Temple–Kato bounds from the top down for a quartic single well

A particle on the line has H = −d²/dx² + V with V = x⁴ − x³/20 (ħ²/2m = 1). E₀ < E₁ < … are its levels. Starting from a crude lower bound on E₂, enclose E₁ and then E₀.

Bounds are rounded outwards (lower ones down, upper ones up). Gaps and percentages come from the rounded numbers as printed.

The harmonic potential V₀ = 25x²/9 has levels eₙ = (5/3)(2n + 1). Since
  V − V₀ + 21/10 = x⁴ − x³/20 − 25x²/9 + 21/10 = (x² − x/40 − 7/5)² + (7/800)(x − 4)² + 37x²/2880 ≥ 0
min–max gives E₂ ≥ 25/3 − 21/10 = 187/30 > 31/5.

Write η for a state's mean energy and σ² for its variance. For χ = xφ with φ = e^(−x²), (H − 4)χ = (x⁵ − x⁴/20 − 4x³ + 2x)φ. Averaging over the normalized φ², x is Gaussian with mean 0 and variance 1/4, so ⟨x²⟩ = 1/4, ⟨x⁴⟩ = 3/16, ⟨x⁵⟩ = 0, ⟨x⁶⟩ = 15/64, ⟨x⁷⟩ = 0, ⟨x⁸⟩ = 105/256, ⟨x⁹⟩ = 0 and ⟨x¹⁰⟩ = 945/1024. Then
  ‖χ‖² = ⟨x²⟩ = 1/4
  (χ, (H − 4)χ) = ⟨x⁶ − x⁵/20 − 4x⁴ + 2x²⟩ = 15/64 − 3/4 + 1/2 = −1/64
  ‖(H − 4)χ‖² = ⟨x¹⁰ − x⁹/10 − 3199x⁸/400 + 2x⁷/5 + 20x⁶ − x⁵/5 − 16x⁴ + 4x²⟩ = 945/1024 − 67179/20480 + 75/16 − 3 + 1 = 6761/20480
so η₁ = 4 + (−1/64)/(1/4) = 63/16 and σ₁² = (6761/20480)/(1/4) − (1/16)² = 6741/5120. As (H − E₁)(H − 31/5) ≥ 0, E₁ ≥ 63/16 − (6741/5120)/(31/5 − 63/16) = 38871/11584 > 3.355.

Now E₁ ≥ 10/3 serves in Temple's inequality for the lowest level. For ψ = φ = e^(−3x²/4), (H − 1)ψ = (x⁴ − x³/20 − 9x²/4 + 1/2)φ. Averaging over the normalized φ², x is Gaussian with mean 0 and variance 1/3, so ⟨x²⟩ = 1/3, ⟨x³⟩ = 0, ⟨x⁴⟩ = 1/3, ⟨x⁵⟩ = 0, ⟨x⁶⟩ = 5/9, ⟨x⁷⟩ = 0 and ⟨x⁸⟩ = 35/27. Then
  (ψ, (H − 1)ψ) = ⟨x⁴ − x³/20 − 9x²/4 + 1/2⟩ = 1/3 − 3/4 + 1/2 = 1/12
  ‖(H − 1)ψ‖² = ⟨x⁸ − x⁷/10 − 1799x⁶/400 + 9x⁵/40 + 97x⁴/16 − x³/20 − 9x²/4 + 1/4⟩ = 35/27 − 1799/720 + 97/48 − 3/4 + 1/4 = 43/135
so η = 1 + 1/12 = 13/12 and σ² = 43/135 − (1/12)² = 673/2160. Thus E₀ ≥ 13/12 − (673/2160)/(10/3 − 13/12) = 1148/1215 > 0.944.

Since E₀ ≤ 13/12, also (H − 13/12)(H − E₁) ≥ 0, and χ gives Kato's E₁ ≤ 63/16 + (6741/5120)/(63/16 − 13/12) < 4.399.

So 0.944 ≤ E₀ ≤ 1.084, a gap of 13% of the zero-point energy. Numerically (uncertified) E₀ ≈ 1.0600. On the same scale the lower bound misses it by 11%, and the upper by 2.3%. The interval 3.355 ≤ E₁ ≤ 4.399, around the numerical 3.7988, is 38% of the numerical spacing.